Spin conditions in density-matrix bounds: SiF₂⁻ with Si–F1 at 2.5 Å, (5e, 4o)

The model geometry is C2v, with these bond lengths in Å: each Si–F 1.71. Angle: F1–Si–F2 97°. From there Si–F1 is set to 2.5 Å, the pieces moving rigidly. H is the Coulomb Hamiltonian of 5 electrons in the 4 natural orbitals of a ²A″ CASSCF/def2-SVP solution, with 14 inner orbitals (11 a′, 3 a″) kept full. This finite model is defined by its integrals in double precision, and its lower bounds say nothing about the continuum.

Orbitals (Cs labels; main atomic weights):
1 (a′): on Si; Si 3s 82%, Si 3p 11%
2 (a′): σ(Si–F1); F1 2p 83%, Si 3p 12%
3 (a″): Si 3pπ
4 (a′): σ*(Si–F1); Si 3p 57%, F1 2p 10%, non-valence 28%

The determinant Φ with occupations |2210⟩ and unpaired spins up lies at −487.5395 hartree. E is H's lowest doublet eigenvalue, in millihartree (mEh) from there, and −E will be called the correlation energy. How much does each way of imposing the spin tighten the lower bound, and can the bounds order the doublet and the quartet of this H?

Energy bounds are rounded outwards (lower ones down, upper ones up). The gaps and percentages that follow come from the printed numbers, and are rounded up where marked ≤.

⟨H⟩ is linear in the one- and two-electron density matrices (the moments), so its minimum under conditions that every state obeys is a lower bound, here certified in interval arithmetic. The minimizing moments are called the optimum. With annihilators a, occupations n = a†a and their total N, ⟨B†B⟩ ≥ 0 for any linear combination B of monomials aa (D), a†a† (Q) or a†a (G). For aaa (T1) or a†aa (T2), the three-electron terms cancel in ⟨B†B + BB†⟩ ≥ 0. T2′ is ⟨B†B + CC†⟩ ≥ 0, where C is of type a†aa and B adds single annihilators to it.

Full CI (9 ²A″ functions) gives a state Ψ with the leading weights |2210⟩ 0.983, |2012⟩ 0.016, |0212⟩ 0.00033 and occupations 1.999, 1.967, 1.000, 0.033. Ψ proves E ≤ −24.439 and is numerically exact, so a lower bound's gap to that is its own slack. The lowest quartet (⁴A″, led by |2111⟩ 1.00) is at most 456.352.

With only ⟨X(N − 5)⟩ = 0, for X = 1 or a†a, every spin is admitted. ⟨X(S_z − 1/2)⟩ = 0 admits every S ≥ 1/2. ⟨S²⟩ = 3/4 can also be put on spin-averaged moments. One can also fix ⟨S²⟩ together with any S_z of the doublet. In the top component, S_z = 1/2, which is Ψ's and has 3 ↑ and 2 ↓ electrons, ⟨S₋S₊⟩ = 3/4 − 1/2×3/2 = 0, so ⟨XS₊⟩ = 0 as well.

Lower bounds on E, with gaps over the correlation energy:
imposed | moments | DQG | DQG+T1 | DQG+T1+T2′ | seconds | ⟨S²⟩ at DQG
no spin | 53 | −24.723 (1.2%) | −24.479 (0.16%) | −24.440 (≤ 0.0041%) | 0.04/0.06/0.1 | 0.78
S², averaged | 53 | −24.702 (1.1%) | −24.478 (0.16%) | −24.440 (≤ 0.0041%) | 0.03/0.05/0.1 | 0.75
S_z = 1/2 alone | 114 | −24.440 (≤ 0.0041%) | −24.440 (≤ 0.0041%) | −24.440 (≤ 0.0041%) | 0.06/0.08/0.2 | 0.75
S², S_z = 1/2, S₊ | 114 | −24.440 (≤ 0.0041%) | −24.440 (≤ 0.0041%) | −24.440 (≤ 0.0041%) | 0.06/0.08/0.2 | 0.75

The top component closes 99.6% of the averaged DQG gap.

With averaged moments, the DQG optimum violates T1, for example on orbitals 2 [σ(Si–F1)], 3 [Si 3pπ] and 4 [σ*(Si–F1)]. For B = a₄↓a₃↑a₂↑ (braces are anticommutators), {B†, B} = n₂↑n₃↑n₄↓ + (1−n₂↑)(1−n₃↑)(1−n₄↓) = 1 − n₂↑ − n₃↑ − n₄↓ + n₂↑n₃↑ + n₂↑n₄↓ + n₃↑n₄↓ has the rounded mean 0.000 in the averaged Ψ, but −0.002 in that optimum.

With averaged moments, the DQG optimum violates T2, for example on orbitals 3 [Si 3pπ] and 4 [σ*(Si–F1)]. For B = a†₄↓a₄↑a₃↓, {B†, B} = n₃↓n₄↑(1−n₄↓) + (1−n₃↓)(1−n₄↑)n₄↓ = n₄↓ + n₃↓n₄↑ − n₃↓n₄↓ − n₄↑n₄↓ has the rounded mean 0.000 in the averaged Ψ, but −0.003 in that optimum.

The quartet is bounded with averaged moments and ⟨S²⟩ = 15/4. With the top component's bounds and the two trial energies, that encloses its height above the doublet.
conditions | quartet ≥ | at least | at most
DQG | 456.351 | 456.351 − (−24.439) = 480.790 | 456.352 − (−24.440) = 480.792
DQG+T1 | 456.351 | 456.351 − (−24.439) = 480.790 | 456.352 − (−24.440) = 480.792
DQG+T1+T2′ | 456.351 | 456.351 − (−24.439) = 480.790 | 456.352 − (−24.440) = 480.792
DQG proves that the doublet is the lower of the two in these orbitals, and the last rung pins the splitting to a width of 0.002, or 0.00042% of the trial energies' difference.